Free energy of a spin-3/2 Heisenberg cluster on a ring of 5

Quantum spins a, b, c, d, e of size 3/2 have H = ΣJ S·S′ = a·b + b·c + c·d + d·e − 2 a·e. With ħ and Boltzmann's constant 1, bound F = −T ln Z at T = 4.

Bounds are rounded outwards (lower ones down, upper ones up), and the gaps between them come from the printed numbers.

There are 4⁵ = 1024 states. With X = S(S + 1) = 15/4, the means mₙ of Hⁿ over them are m₁ = 0, m₂ = ΣJ²XX′/3 = (4×(15/4)² + 4×(15/4)²)/3 = 75/2 and, with no triangles, m₃ = −ΣJ³XX′/6 = −(4×(15/4)² − 8×(15/4)²)/6 = 75/8. Exact integer traces give the next ones as 27675/8, −11775/32, 115540995/256, −283863195/512.

Adding angular momenta, b·(a + c) ≥ −6, −2 a·e ≥ −9/2 and d·(c + e) ≥ −6, so H ≥ −33/2. Likewise b·(a + c) ≤ 9/2, −2 a·e ≤ 15/2 and d·(c + e) ≤ 9/2, so H ≤ 33/2.

Z/1024 is the mean over the spectrum of φ(x) = exp(−(1/4)x), whose derivatives alternate in sign. A Gauss, Radau or Lobatto rule replaces the spectrum by a few weighted nodes with the same first K moments. It fixes none, one or both of those two ends as nodes, and the others are the roots of an orthogonal polynomial. By Hermite's remainder it overestimates Z if it has a node at −33/2, and otherwise underestimates it.
K = 2: Radau gives (50/413) φ(−33/2) + (363/413) φ(25/11) ≈ 7.490 + 0.498, so F ≥ −36.038.
   Radau gives (363/413) φ(−25/11) + (50/413) φ(33/2) ≈ 1.5514 + 0.0020, so F ≤ −29.487.
K = 3: Lobatto gives 0.06782 φ(−33/2) + 0.8623 φ(−25/626) + 0.06991 φ(33/2) ≈ 4.196 + 0.871 + 0.001, so F ≥ −34.218.
   Gauss, from the roots of 4x² − x − 150, gives (25/49) φ(−6) + (24/49) φ(25/4) ≈ 2.2866 + 0.1027, so F ≤ −31.209.
K = 4: Radau, from the roots of 364x² − 1466x − 10525, gives 0.027713 φ(−33/2) + 0.61682 φ(−3.7282) + 0.3555 φ(7.756) ≈ 1.7145 + 1.5665 + 0.0511, so F ≥ −32.541.
   Radau, from the roots of 492x² + 1802x − 14075, gives 0.37083 φ(−7.485) + 0.59993 φ(3.822) + 0.029244 φ(33/2) ≈ 2.409 + 0.231 + 0.0005, so F ≤ −31.609.
K = 5: Lobatto, from the roots of 901390x² − 425998x − 25935575, gives 0.0183724 φ(−33/2) + 0.50188 φ(−5.1329) + 0.4623 φ(5.606) + 0.01744 φ(33/2) ≈ 1.1367 + 1.8109 + 0.1138 + 0.0003, so F ≥ −32.202.
   Gauss, from the roots of 7000x³ + 5408x² − 647102x − 268425, gives 0.18585 φ(−9.8033) + 0.59514 φ(−0.41415) + 0.2190 φ(9.445) ≈ 2.1555 + 0.6601 + 0.0207, so F ≤ −31.895.
K = 6: Radau, from the roots of x³ − 4.683x² − 70.47x + 119.4, gives 0.010443 φ(−33/2) + 0.31279 φ(−7.270) + 0.52032 φ(1.584) + 0.15645 φ(10.37) ≈ 0.6461 + 1.9257 + 0.3502 + 0.0117, so F ≥ −32.031.
   Radau, from the roots of x³ + 5.462206x² − 75.26688x − 172.5062, gives 0.1239602 φ(−10.91132) + 0.55379 φ(−2.0955) + 0.3131 φ(7.545) + 0.009135 φ(33/2) ≈ 1.89655 + 0.93511 + 0.04748 + 0.00015, so F ≤ −31.956.

Twenty traces took 0.3 s. Gaps are relative to −T ln 1024 − F, which is 4.27 at the last row's midpoint, and K = 11 is skipped.
K | F ≥ | F ≤ | gap
6 | −32.031 | −31.956 | 1.8%
7 | −32.006 | −31.986 | 0.47%
8 | −31.9950 | −31.9912 | 0.089%
9 | −31.99370 | −31.99297 | 0.017%
10 | −31.99328 | −31.99316 | 0.0028%
12 | −31.9932306 | −31.9932279 | 6.3×10⁻⁵%
For the lower bound at K = 6, the bond-by-bond floor −39/2 gives −32.064, and the floor −15.85 from a certified diagonalization gives −32.025.

The susceptibility has χT = tr M²e^(−H/T)/Z, with M = ΣSᶻ. The same rules bound that trace, on the spectrum weighted by M², and it is divided by the opposite bound on Z. The mean of M² over all states is ΣX/3 = 25/4, that of M²H is (2/9)ΣJXX′ = 25/4, and higher powers of H give 3425/16, 670, 1184775/64, 2643915/32. With K = 12:
T | F ≥ | F ≤ | χT ≥ | χT ≤
16 | −112.063 | −112.062 | 5.824 | 5.825
8 | −57.720 | −57.719 | 5.348 | 5.349
4 | −31.994 | −31.993 | 4.376 | 4.377
2 | −21.210 | −21.207 | 2.893 | 2.900
1 | −17.70 | −17.58 | 1.54 | 2.08